Bounds on ground-state correlations in the extended Hubbard model on the square tube at n = 1

Spin-½ electrons move on an infinite one-dimensional lattice with sites A, B, C and D in each cell. Each cell's bonds, with the far end's cell offset in brackets, are of two types:
  α (legs): A–A(1), B–B(1), C–C(1), D–D(1), with t = 1, V = 1
  β (rungs): A–B, A–D, B–C, C–D, with t = 0.5, V = 0.5
Each site has four bonds.

  H = Σ_bonds [−t T_ij + V q_i q_j] + Σ_sites (U/2) q_i²,

with T_ij = Σ_σ (c†_iσ c_jσ + h.c.) and q_i = n_i − 1. Here U = 12. There is n = 1 electron per site, and e is the ground-state energy per site. What can be proved about ⟨q(A0)²⟩ and ⟨T(A0,A1)⟩ and about other local means, in any ground state averaged over the translations and point symmetries of H? Sites are named by position, so B1 is site B of cell 1.

Bounds and proved ranges are rounded outwards (lower ends down, upper ends up), and a tiny safety margin can shift even round values. Percentages and ratios come from the printed numbers.

Averaging also over spin rotations and the particle–hole symmetry changes none of the means bounded here. The state's expectation values (moments) have the given density, and obey four more kinds of constraint. Minimizing and maximizing a mean over all symmetric moments that do so is a semidefinite program, whose dual certifies the range.

Positivity: ⟨O†O⟩ ≥ 0 for every O on one bond, and for all linear combinations of the following. Operators are taken from windows: those of radius 0 to 3, counted in bonds, around the site A0 hold 1, 5, 12 and 20 sites. The largest supplies c_i; b_i. That of radius 2 supplies S_i; {n_i, n_i²}; c_i c_i; c†_i c_j; c_i c_j; q_i c_j; S_i c_j; c†_i c_j c_j; S_i S_j. Here a pair i, j is a bond; b_iσ = (2n_i,−σ − 1)c_iσ; S is the spin. Adjoints and all spin components are included. Positivity is also imposed for all O on the sites A0 B0 A1 B1. These involve 717 moments and give e ≥ −0.3087.

Energy: a ground state lies below every trial state. Uncorrelated sites, filled at random so as to minimize just the on-site terms, have energy 0. A Hartree–Fock state in a doubled cell (local spins up to 0.48, hardly any net spin) gives e ≤ −0.2207. Matrix-product states of bond dimension 16, 40 and 100 give e ≤ −0.2185, −0.2391 and −0.2620. So the moments' energy is held below −0.2620.

Stationarity: ⟨[H, O]⟩ = 0 for every number-conserving O. A search among O of low degree gave two independent equations with no new moments.

Stability: the state is a ground state of H − μN for some chemical potential μ, so ⟨O†[H − μN, O]⟩ ≥ 0. This is imposed for linear combinations of one-site operators from the window of radius 2. Particle–hole symmetry allows μ = 0, so they may add or remove particles. For Hermitian O it is the sum rule ⟨[O, [H, O]]⟩ ≥ 0:
  O = q(A0) gives ⟨T(A0,B0)⟩ + 2⟨T(A0,A1)⟩ ≥ 0.

The table has the proved ranges as constraints are added, and then as some are weakened again.
constraints | ⟨q(A0)²⟩ | ⟨T(A0,A1)⟩ | seconds
single bonds and energy | 0.0020 to 0.5961 | 0.049 to 2.000 | <0.1
positivity and energy | 0.0205 to 0.1009 | 0.296 to 0.715 | 5
+ stationarity | 0.0380 to 0.0766 | 0.367 to 0.594 | 5
+ stability | 0.0380 to 0.0766 | 0.367 to 0.594 | 5
all four, with the mean-field ceiling −0.2207 | 0.0307 to 0.0910 | 0.279 to 0.626 | 5
no energy ceiling | 0.0000 to 0.1144 | −0.001 to 0.658 | 5
no energy ceiling and no stability | 0.0000 to 1.0000 | −1.004 to 1.001 | 5
For ⟨q(A0)²⟩, stationarity narrows the range by 52%. With no ceiling it is 3.0 times as wide, and there stability cuts 89% of the range. For ⟨T(A0,A1)⟩, stationarity narrows the range by 46%. With no ceiling it is 2.9 times as wide, and there stability cuts 67% of the range.

With all constraints, and P_ij = c†_i↑ c†_i↓ c_j↓ c_j↑ + h.c., the proved ranges are these, beside uncertified values.
mean | bonds apart | proved range | best trial state | mean field
⟨q(A0)²⟩ | 0 | 0.0380 to 0.0766 | 0.0425 | 0.0382
⟨T(A0,A1)⟩ | 1 | 0.367 to 0.594 | 0.428 | 0.352
⟨T(A0,B0)⟩ | 1 | 0.004 to 0.298 | 0.140 | 0.162
⟨S(A0)·S(B0)⟩ | 1 | −0.418 to 0.202 | −0.181 | −0.233
⟨S(A0)·S(A1)⟩ | 1 | −0.457 to −0.231 | −0.383 | −0.243
⟨S(A0)·S(C0)⟩ | 2 | −0.539 to 0.250 | 0.142 | 0.231
⟨S(A0)·S(A2)⟩ | 2 | −0.378 to 0.250 | 0.181 | 0.231
⟨S(A0)·S(B1)⟩ | 2 | −0.283 to 0.236 | 0.157 | 0.231
⟨q(A0) q(A1)⟩ | 1 | −0.041 to −0.009 | −0.018 | −0.015
⟨q(A0) q(B0)⟩ | 1 | −0.025 to 0.014 | −0.003 | −0.003
⟨q(A0) q(C0)⟩ | 2 | −0.028 to 0.029 | −0.00002 | −0.00002
⟨q(A0) q(B1)⟩ | 2 | −0.019 to 0.022 | −0.0001 | −0.0001
⟨q(A0) q(A2)⟩ | 2 | −0.024 to 0.027 | −0.0004 | −0.0001
⟨P(A0,B0)⟩ | 1 | −0.012 to 0.018 | 0.003 | 0.003
⟨P(A0,A1)⟩ | 1 | 0.008 to 0.033 | 0.018 | 0.015

The sign of the spin correlation is antiferromagnetic for ⟨S(A0)·S(A1)⟩, and left open for ⟨S(A0)·S(B0)⟩, ⟨S(A0)·S(C0)⟩, ⟨S(A0)·S(A2)⟩ and ⟨S(A0)·S(B1)⟩. The ranges prove, for instance, ⟨T(A0,A1)⟩ > ⟨T(A0,B0)⟩. They exclude the mean-field value of ⟨T(A0,A1)⟩. The energy itself is known to 18% of the 0.2620 gained over the uncorrelated sites: −0.3087 ≤ e ≤ −0.2620.